A spin-6 Bose gas with collision energies 0, 1, 1, 2, 8, 9, 9: bounds for all particle numbers

N bosons of spin f = 6 share one spatial mode, so each has 13 states. With n_F the number of pairs of total spin F = 0, 2, 4, 6, 8, 10, 12,
H = n₂ + n₄ + 2 n₆ + 8 n₈ + 9 n₁₀ + 9 n₁₂.
Bound the ground-state energy E_N for every N, and the energy per pair e = lim 2E_N/N².

After allowing for any numerical error, bounds are rounded outwards (lower ones down, upper ones up), and the certificate's constant and x_F terms down. Gaps and percentages come from the printed numbers, and pair fractions are rounded to sum to 1.

The energy per pair is linear in the fractions x_F of pairs with each F, and any condensate bounds it from above. In one Zeeman state the x_F are squared Clebsch–Gordan coefficients, and the energies are about 9 for |6⟩, 9 for |5⟩, 8.662 for |4⟩, 6.999 for |3⟩, 6.249 for |2⟩, 5.944 for |1⟩ and 5.778 for |0⟩. The lowest has x = (1/13, 14/143, 252/2431, 400/3553, 350/2717, 15876/96577, 30492/96577). Among all superpositions of two Zeeman states, the following have the two lowest interior minima. The state √p |6⟩ + √(1 − p) |−6⟩ has 9 p² + 9 (1 − p)² + (56452/29393) p(1 − p), which is 292763/58786 ≤ 4.981 at p = 1/2. The state √p |6⟩ + √(1 − p) |−5⟩ has at most 9 p² + 9 (1 − p)² + 3.0387 p(1 − p), which is at most 5.260 at p = 1/2. A search over all 13 amplitudes finds nothing below the best of these, so e ≤ 4.981, with x ≈ (0.07692, 0.24176, 0.14399, 0.03406, 0.00318, 0.00009, 0.50000).

For k = 1, …, 12, the rank-k multipole's square, N + 2 Σ R_k(F) n_F with the 6j symbol R_k(F) = 13{6 6 F; 6 6 k}, isn't negative. So G_k = Σ R_k(F) x_F ≥ −1/(N − 1), which tends to 0. Minimizing over the x_F under such conditions bounds e from below. Start from e ≥ 0 at x₀ = 1, and each time impose the violated one that gains most. Only the closest runners-up are named, and bounds come from the unrounded minima.
1. G₁ = (−42 x₀ − 39 x₂ − 32 x₄ − 21 x₆ − 6 x₈ + 13 x₁₀ + 36 x₁₂)/42 is −1 there. Imposing G₁ ≥ 0 gives e ≥ 4.578, at x₆ = 12/19 and x₁₂ = 7/19. In its place, G₃ (which was −1.0) would give 0.941, G₇ (which was −1.0) would give 0.743 and G₅ (which was −1.0) would give 0.692.
2. G₇ = (−106590 x₀ + 36822 x₂ − 6935 x₄ − 8145 x₆ + 8145 x₈ + 29425 x₁₀ + 1089 x₁₂)/106590 is −0.0445 there. Imposing G₇ ≥ 0 gives e ≥ 4.698, at x₂ ≈ 0.099, x₆ ≈ 0.501 and x₁₂ ≈ 0.400. In its place, G₈ (which was −0.21) would give 4.661, G₅ (which was −0.075) would give 4.618 and G₄ (which was −0.092) would give 4.615.
3. G₈ = (49742 x₀ − 23902 x₂ + 17461 x₄ − 16485 x₆ + 18657 x₈ + 6193 x₁₀ + 121 x₁₂)/49742 is −0.213 there. Imposing G₈ ≥ 0 gives e ≥ 4.776, at x₂ ≈ 0.0813, x₄ ≈ 0.2838, x₆ ≈ 0.1860 and x₁₂ ≈ 0.4489. In its place, G₅ (which was −0.060) would give 4.724.
4. G₉ = (−9044 x₀ + 4522 x₂ − 3192 x₄ + 1505 x₆ + 2762 x₈ + 349 x₁₀ + 4 x₁₂)/9044 is −0.0284 there. Imposing G₉ ≥ 0 gives e ≥ 4.917, at x₂ ≈ 0.195, x₄ ≈ 0.291, x₆ ≈ 0.028 and x₁₂ ≈ 0.486. In its place, G₄ (which was −0.031) would give 4.801.
5. G₆ = (14212 x₀ − 1938 x₂ − 3800 x₄ + 5253 x₆ − 4710 x₈ + 5797 x₁₀ + 484 x₁₂)/14212 is −0.077 there. Imposing G₆ ≥ 0 gives e ≥ 4.950, at x₂ ≈ 0.0745, x₄ ≈ 0.2445, x₆ ≈ 0.2072, x₈ ≈ 0.0470 and x₁₂ ≈ 0.4268. In its place, G₁₀ (which was −0.068) would give 4.935.
6. G₄ = (47124 x₀ + 17136 x₂ − 17297 x₄ − 12600 x₆ + 16542 x₈ − 1584 x₁₀ + 9801 x₁₂)/47124 is −0.0128 there. Imposing G₄ ≥ 0 gives e ≥ 4.950, at x₀ ≈ 0.004, x₂ ≈ 0.086, x₄ ≈ 0.240, x₆ ≈ 0.194, x₈ ≈ 0.044 and x₁₂ ≈ 0.432.
All 12 now hold. As Σ x_F = 1,
x₂ + x₄ + 2 x₆ + 8 x₈ + 9 x₁₀ + 9 x₁₂ ≥ 4.9503 + 4.687 G₁ + 5.356 G₈ + 6.064 G₉ + 0.436 G₆ + 0.00807 G₄ + 1.5205 x₁₀,
so for every N, 4.9503 N(N − 1) − 16.55107 N ≤ 2E_N ≤ (292763/58786) N(N − 1). This certificate is rounded.

Unrounded, the best condensate has, for k ≤ 8, G₁ = 0, G₂ ≈ 0.63, G₃ = 0, G₄ ≈ 0.21, G₅ = 0, G₆ ≈ 0.034, G₇ = 0, G₈ ≈ 0.0024. With its energy rounded up to 4.981, the excess of 0.0307 over 4.9503 comes from the certificate's terms (multiplier times value in the unrounded state), led by 0.436·0.0341 for G₆ (48%), 5.356·0.00243 for G₈ (42%) and 0.00807·0.208 for G₄ (5%). The other 5% is rounding and smaller terms.

Any q of the bosons have at least the q-particle ground energy, so that energy per pair also bounds e. It can be taken for the plain H, or after subtracting the best multiples of the G_k.
q | levels | e ≥, plain | e ≥, with G_k | gap | time
2 | 7 | 0.000 | 4.950 | 2.1% | 2 ms
3 | 25 | 1.999 | 4.950 | 2.1% | 0.2 s
4 | 86 | 3.443 | 4.950 | 2.1% | 0.6 s
6 | 676 | 4.072 | 4.951 | 2.0% | 3 s
Gaps are shares of 590/91 − 4.981, the gain over the mean pair energy. So 4.951 ≤ e ≤ 4.981, with the lower bound from the row q = 6, whose own certificate isn't printed. With the energy capped at that upper bound, the linear program proves that the optimal condensate has 0.002 ≤ x₀ and a spin per boson, √(42 G₁), of at most 0.53.

At finite N, the bounds on E_N are:
N | ≥ (same certificate) | ≥ (linear program at this N) | ≤ (diagonalization) | ≤ (condensate)
4 | −3.5 | 17.1 | 20.7 | 29.9
5 | 8.1 | 32.9 | 40.2 | 49.9
6 | 24.6 | 53.5 | 61.1 | 74.8
8 | 72.4 | 108.7 | 121.3 | 139.5
9 | 103.7 | 143.3 | 161.1 | 179.3